Two bosons in a one-dimensional trap with a point barrier

Two identical bosons A of mass 1 move on a continuous line, each in a harmonic trap with ħ = ω = 1, at whose centre sits a fixed point barrier B. Pairs repel by gδ(x − x′), with g(AA) = 1 and g(AB) = 5. E is the lowest level of odd parity.

Bounds are rounded outwards (lower ones down, upper ones up). Gaps come from the printed numbers.

In mass-scaled coordinates this is a plane oscillator, where a pair of reduced mass μ makes a δ line of strength γ = g√μ: 1√(1/2) = 0.70711 for AA and 5√1 = 5.0000 for AB. Each ordering fills a wedge of angle φ, with cos²φ = (1/2) × 1/1² = 1/2 (45.00°) for AAB and φ = 90° for ABA. Free levels are 2, 4, 4, 6, 6, 6, 8, 8, …, and hard cores on all three pairs give 1 + 180°/45.00° in AAB, so 2 ≤ E ≤ 5.

In the free state with (1, 0) quanta along and across AA, √π V = 0.70711 + 2 × 5.0000 × 1/2 ≈ 5.707, so first order estimates 2 + 5.707/√π = 5.220, beyond even the hard-core value.

Weinstein weakens each line by letting it act on only n Hermite modes. With G their free resolvent, each negative eigenvalue of 1/γ + G(ε) is a level lifted above ε. Take ε = 3.18 and the mode x exp(−x²/2), which leaves 1.68 for the motion across. On one line G = Γ(−0.59)/2Γ(−0.09) = 0.15552. Between lines whose directions differ by θ, √π G = Σⱼ C(2j, j) 4⁻ʲ cos²ʲ⁻¹θ (cos²θ − 2j sin²θ)/(2j + 2 − ε):
AA and AB, θ = 45.00°: √(1/2) × [−1/1.18 − (1/4)/0.82 − (9/32)/2.82 − (25/128)/4.82 − (245/2048)/6.82 + …], so the whole series gives G = −0.52848
AB and the other AB, θ = 180° − 90.00°: G = 0 at a right angle.
On AA and the normalized sum of the AB modes (whose coupling to AA gains √2), 1/γ + G = [[1.41421 + 0.15552, −0.74738], [−0.74738, 0.20000 + 0.15552 + 0]], with eigenvalues −0.00026 and 1.93. Of one free level under 3.18, none can stay, so E ≥ 3.18. At 3.23, [[1.614, −0.740], [−0.740, 0.400]] lifts zero of one, too few.

Rayleigh–Ritz with polynomials in each wedge's polar coordinates gives upper bounds. Gaps are relative to the shift from 2, about 1.27.
n | trial functions | lower | upper | gap | time
1 | 4 | 3.18 | 3.67 | 39% | 80 ms
2 | 12 | 3.2625 | 3.2712 | 0.69% | 90 ms
4 | 40 | 3.26675 | 3.26720 | 0.035% | 0.098 s
8 | 84 | 3.267137 | 3.267194 | 0.0045% | 0.14 s
16 | 180 | 3.2671847 | 3.2671931 | 0.00066% | 0.27 s
32 | 288 | 3.2671917 | 3.2671931 | 0.00011% | 0.66 s
So 3.2671917 ≤ E ≤ 3.2671931. Eight modes give 2.796 without AA (whose trial ⟨V⟩ is 0.379) and 2.306 without AB (whose trial ⟨V⟩ is 0.209).

The same methods enclose the other low levels of this symmetry.
level | free | bounds (lower at n = 8) | all cores hard
second | 4 | [4.758332, 4.758335] | 1 + 360°/90.00° ≈ 5.000 in ABA
third | 4 | [5.18503, 5.18526] | 3 + 180°/45.00° ≈ 7.000 in AAB
fourth | 6 | [6.715629, 6.715641] | 3 + 360°/90.00° ≈ 7.000 in ABA
fifth | 6 | [7.028865, 7.028870] | 5 + 180°/45.00° ≈ 9.000 in AAB
sixth | 6 | [7.12316, 7.12375] | 1 + 360°/45.00° ≈ 9.000 in AAB

Scaling all couplings:
g(AA), g(AB) | lower at n = 16 | upper
0.1, 0.5 | 2.2773525 | 2.2773527
0.5, 2.5 | 2.8882954 | 2.8882995
2, 10 | 3.701358 | 3.701369
10, 50 | 4.5997746 | 4.5997767